Critical couplings of the finite-range well 1 − √r, from Birman–Schwinger traces

In the continuum in three dimensions, H = −∇² − g v(r) (ħ = 1, mass ½), with v(r) = 1 − √r for r < 1 and v = 0 beyond. Bound states with ℓ = 0 appear at couplings g₁ < g₂ < …. Bound the first two from the sums Tₙ = Σⱼ gⱼ⁻ⁿ, then repeat for ℓ = 1 and for ℓ = 2.

Bounds are rounded outwards (lower ones down, upper ones up). Percentages come from the printed numbers.

At zero energy the radial function is f, with f″ + 2f′/r = −g v f and f(0) = 1. It joins 1/r at r = 1 when the Jost function D(g) = f(1) + f′(1) vanishes. In f = Σ(−g)ⁿfₙ, with f₀ = 1, the step from v fₙ to fₙ₊₁ turns r^p into r^(p+2)/((p + 2)(p + 3)). With D = Σ(−g)ⁿdₙ, so that dₙ₊₁ = ∫₀¹ r v fₙ dr:

v f₀ = 1 − √r
f₁ = r²/6 − 4r^(5/2)/35
d₁ = 1/2 − 2/5 = 1/10 = 0.1
v f₁ = r²/6 − 59r^(5/2)/210 + 4r³/35
f₂ = r⁴/120 − 118r^(9/2)/10395 + 2r⁵/525
d₂ = 1/24 − 59/945 + 4/175 = 79/37800 ≈ 0.002089947
v f₂ = r⁴/120 − 1637r^(9/2)/83160 + 788r⁵/51975 − 2r^(11/2)/525
f₃ = r⁶/5040 − 1637r^(13/2)/4054050 + 197r⁷/727650 − 8r^(15/2)/133875
d₃ = 1/720 − 1637/540540 + 788/363825 − 4/7875 = 6953/378378000 ≈ 0.00001837580
d₄ ≈ 8.847340×10⁻⁸, d₅ ≈ 2.682964×10⁻¹⁰

Decimals are shown rounded, and later steps use unrounded values. D is the determinant Π(1 − g/gⱼ) of a positive kernel, so T₁ = d₁, T₂ = d₁T₁ − 2d₂, and so on by Newton's identities:

T₂ = 1/100 − 79/18900 = 11/1890 ≈ 0.0058201058
T₃ = 11/18900 − 79/378000 + 6953/126126000 = 3/7007 ≈ 0.00042814329
T₄ = 3/70070 − 869/71442000 + 6953/3783780000 − 11677903/32998345380000 = 67973/2115278550 ≈ 0.000032134302
T₅ ≈ 2.4180767×10⁻⁶

Positivity means Tₙ^(−1/n) < g₁ < Tₙ₋₁/Tₙ. By Bonferroni's inequalities, the first zero of D cut off at order n is a lower bound for odd n and an upper one for even n. A validated node count gives 13.2834964 < g₁ < 13.2834965, and brackets give each printed bound's relative error, from the middle of that interval.

n | Tₙ^(−1/n) | Tₙ₋₁/Tₙ | zero at order n
1 | 10.0 (25%) | none | 10.0 (25%)
2 | 13.10 (1.4%) | 17.2 (29%) | 14.24 (7.2%)
3 | 13.267 (0.12%) | 13.60 (2.4%) | 13.234 (0.37%)
4 | 13.2818 (0.013%) | 13.324 (0.30%) | 13.2856 (0.016%)
5 | 13.28330 (0.0015%) | 13.2892 (0.043%) | 13.283440 (0.00042%)

Four traces also define a 2×2 Ritz problem, (T₁ − gT₂)(T₃ − gT₄) = (T₂ − gT₃)², or g² − 194.0613g + 2404.469 = 0. Its roots G₁ ≈ 13.30205 and G₂ ≈ 180.76 give g₁ ≤ 13.303, 2.1 times closer than T₃/T₄, and g₂ ≤ 180.8. Taking G₂⁻⁴ ≈ 9.37×10⁻¹⁰ out of T₄ raises that trace's bound from 13.28182 to g₁ ≥ 13.28192, which removes 6.0% of its error. Taking G₁⁻² ≈ 0.0056515 out of T₂ gives g₂ ≥ 77.0, which is 14% below the node count's g₂ ≈ 89.193.

For ℓ = 1, the divisor is (p + 2)(p + 5) and D = f(1) + f′(1)/3:
v f₀ = 1 − √r
f₁ = r²/10 − 4r^(5/2)/55
d₁ = 1/6 − 2/15 = 1/30 ≈ 0.03333333
v f₁ = r²/10 − 19r^(5/2)/110 + 4r³/55
f₂ = r⁴/280 − 38r^(9/2)/7425 + r⁵/550
d₂ = 1/120 − 19/1485 + 4/825 = 23/59400 ≈ 0.0003872054
v f₂ = r⁴/280 − 3613r^(9/2)/415800 + 103r⁵/14850 − r^(11/2)/550
f₃ = r⁶/15120 − 3613r^(13/2)/25675650 + 103r⁷/1039500 − 2r^(15/2)/86625
d₃ = 1/5040 − 3613/8108100 + 103/311850 − 1/12375 = 53/23166000 ≈ 2.287836×10⁻⁶
d₄ ≈ 8.173917×10⁻⁹
T₂ = 1/900 − 23/29700 = 1/2970 ≈ 0.0003367003
T₃ = 1/89100 − 23/1782000 + 53/7722000 = 1/193050 ≈ 5.180005×10⁻⁶
T₄ = 1/5791500 − 23/176418000 + 53/694980000 − 154129/4714049340000 = 1427/16620045750 ≈ 8.586017×10⁻⁸
Then g² − (4662801/8662)g + 247342095/8662 = 0, so 58.42 ≤ g₁ ≤ 59.7 and, from T₂, 133 ≤ g₂ ≤ 479.

For ℓ = 2, the divisor is (p + 2)(p + 7) and D = f(1) + f′(1)/5:
v f₀ = 1 − √r
f₁ = r²/14 − 4r^(5/2)/75
d₁ = 1/10 − 2/25 = 1/50 = 0.02
v f₁ = r²/14 − 131r^(5/2)/1050 + 4r³/75
f₂ = r⁴/504 − 262r^(9/2)/89775 + 2r⁵/1875
d₂ = 1/280 − 131/23625 + 4/1875 = 151/945000 ≈ 0.0001597884
v f₂ = r⁴/504 − 503r^(9/2)/102600 + 8944r⁵/2244375 − 2r^(11/2)/1875
f₃ = r⁶/33264 − 503r^(13/2)/7669350 + 2236r⁷/47131875 − 8r^(15/2)/703125
d₃ = 1/15120 − 503/3334500 + 8944/78553125 − 4/140625 = 6401/9077250000 ≈ 7.051695×10⁻⁷
d₄ ≈ 1.986965×10⁻⁹
T₂ = 1/2500 − 151/472500 = 19/236250 ≈ 0.00008042328
T₃ = 19/11812500 − 151/47250000 + 6401/3025750000 = 899/1701984375 ≈ 5.282070×10⁻⁷
T₄ ≈ 1.0564139×10⁻⁸ − 1.2850704×10⁻⁸ + 1.4103390×10⁻⁸ − 7.947860×10⁻⁹ ≈ 3.868965×10⁻⁹
Then g² − 1085.434g + 127401.1 = 0, so 126.8 ≤ g₁ ≤ 133.9 and, from T₃, 207 ≤ g₂ ≤ 952.

In these two cases node counts give g₁ ≈ 58.612 and 128.23, and g₂ ≈ 175.24 and 285.00, so g₂/g₁ goes from 6.71 to 2.99 and 2.22. Bargmann's 1/T₁ now falls short of g₁ by 49% and 61%, and T₂^(−1/2) by 7.0% and 13%. These intervals don't order the second ℓ = 0 level and the first ℓ = 2 level, which the node count puts at g ≈ 89.193 and 128.23.